Nucleation of superconductivity in a film in a stepped magnetic field

The linearized Ginzburg–Landau operator H = −∂²/∂x² + (−i∂/∂y − A(x))² acts in the continuum strip, with ∂ψ/∂x = ½ψ at x = 0 and ψ = 0 at x = 2.5. The field B = A′ is 1 for 0 < x < 2 and 0 for 2 < x < 2.5, and A(0) = 0. Enclose E, the bottom of the spectrum.

Bounds are rounded outwards (lower ones down, upper ones up), and the least values of G and the parabolas' minima are rounded down. Gaps come from the printed numbers.

Here A = x and 2 in turn. For ψ = e^(iky)f(x), the potential for f is (A − k)², with lowest level E(k).

From above, take f = 15 + 4x − 4x² on 0 < x < 2.5.
x | ∫f² | ∫f′² | ∫Af² | ∫A²f²
0 to 2 | 5806/15 | 224/3 | 4798/15 | 38392/105
2 to 2.5 | 263/30 | 296/3 | 263/15 | 526/15
The best k is ⟨A⟩ ≈ 0.852379, with energy 0.4379 + 1.0123 − 0.7265 + 0.2842 (the last from the boundary), so E ≤ 1.008.

At k = 0.8, for any continuous F, expanding ∫(f′ + Ff)² ≥ 0 bounds E(k) by the least of G = F′ − F² + (A − 0.8)².
x | F | G | least
0 to 0.25 | −0.5 + 0.6x | 0.99 − x + 0.64x² | 0.780
0.25 to 0.5 | −0.53 + 0.72x | 1.0791 − 0.8368x + 0.4816x² | 0.781
0.5 to 0.75 | −0.55 + 0.76x | 1.0975 − 0.764x + 0.4224x² | 0.762
0.75 to 1 | −0.58 + 0.8x | 1.1036 − 0.672x + 0.36x² | 0.790
1 to 1.25 | −0.58 + 0.8x | 1.1036 − 0.672x + 0.36x² | 0.791
1.25 to 1.5 | −0.53 + 0.76x | 1.1191 − 0.7944x + 0.4224x² | 0.786
1.5 to 1.75 | −0.41 + 0.68x | 1.1519 − 1.0424x + 0.5376x² | 0.797
1.75 to 2 | −0.06 + 0.48x | 1.1164 − 1.5424x + 0.7696x² | 0.774
2 to 2.25 | 0.34 + 0.28x | 1.6044 − 0.1904x − 0.0784x² | 0.779
2.25 to 2.5 | −0.29 + 0.56x | 1.9159 + 0.3248x − 0.3136x² | 0.767
The boundary term has the right sign, as F(0) = −0.5 ≥ −0.5, so E(0.8) ≥ 0.762, against an uncertified estimate of 0.969.

A ranges from 0 to 2, and beyond those k the potential only rises. In between, E(k) − k² is a minimum of functions linear in k, so it's concave and lies above its chords. Fine step potentials bound E(k) at each node:
k | E(k) ≥ | parabola below E back to the last node (rounded) | its minimum
0 | 1.482 | – | –
0.7 | 0.979 | k² − 1.4186k + 1.4820 | 0.979 at 0.7
0.82 | 0.968 | k² − 1.6117k + 1.6172 | 0.967 at 0.81
0.9 | 0.973 | k² − 1.6575k + 1.6548 | 0.967 at 0.829
1.1 | 1.024 | k² − 1.7450k + 1.7335 | 0.973 at 0.9
2 | 1.936 | k² − 2.0867k + 2.1093 | 1.024 at 1.1
The weakest stretch, 0.7 to 0.82, gives E ≥ 0.967.

Finite elements at k = 0.82 give E ≤ 0.968788. Adding nodes where the bound is weakest, with each E(k) bounded to five places:
nodes | weakest k | lower | gap/max abs(B) | seconds
2 | 0.89 | 0.69 | 0.28 | 0.06
4 | 1.01 | 0.9607 | 0.0081 | 0.09
7 | 0.83 | 0.96860 | 1.9e-4 | 0.1
8 | 0.82 | 0.968721 | 6.7e-5 | 0.1
With 8 nodes, the parabolas stay above the unrounded upper bound outside [0.8, 0.84], so any minimizing k lies there.

At k = 0.82, ⟨x⟩ ≈ 0.82, ⟨(A − k)²⟩ ≈ 0.247 and E″ ≈ 1.5, and the regions hold 0.9871 and 0.0129 of the state (uncertified).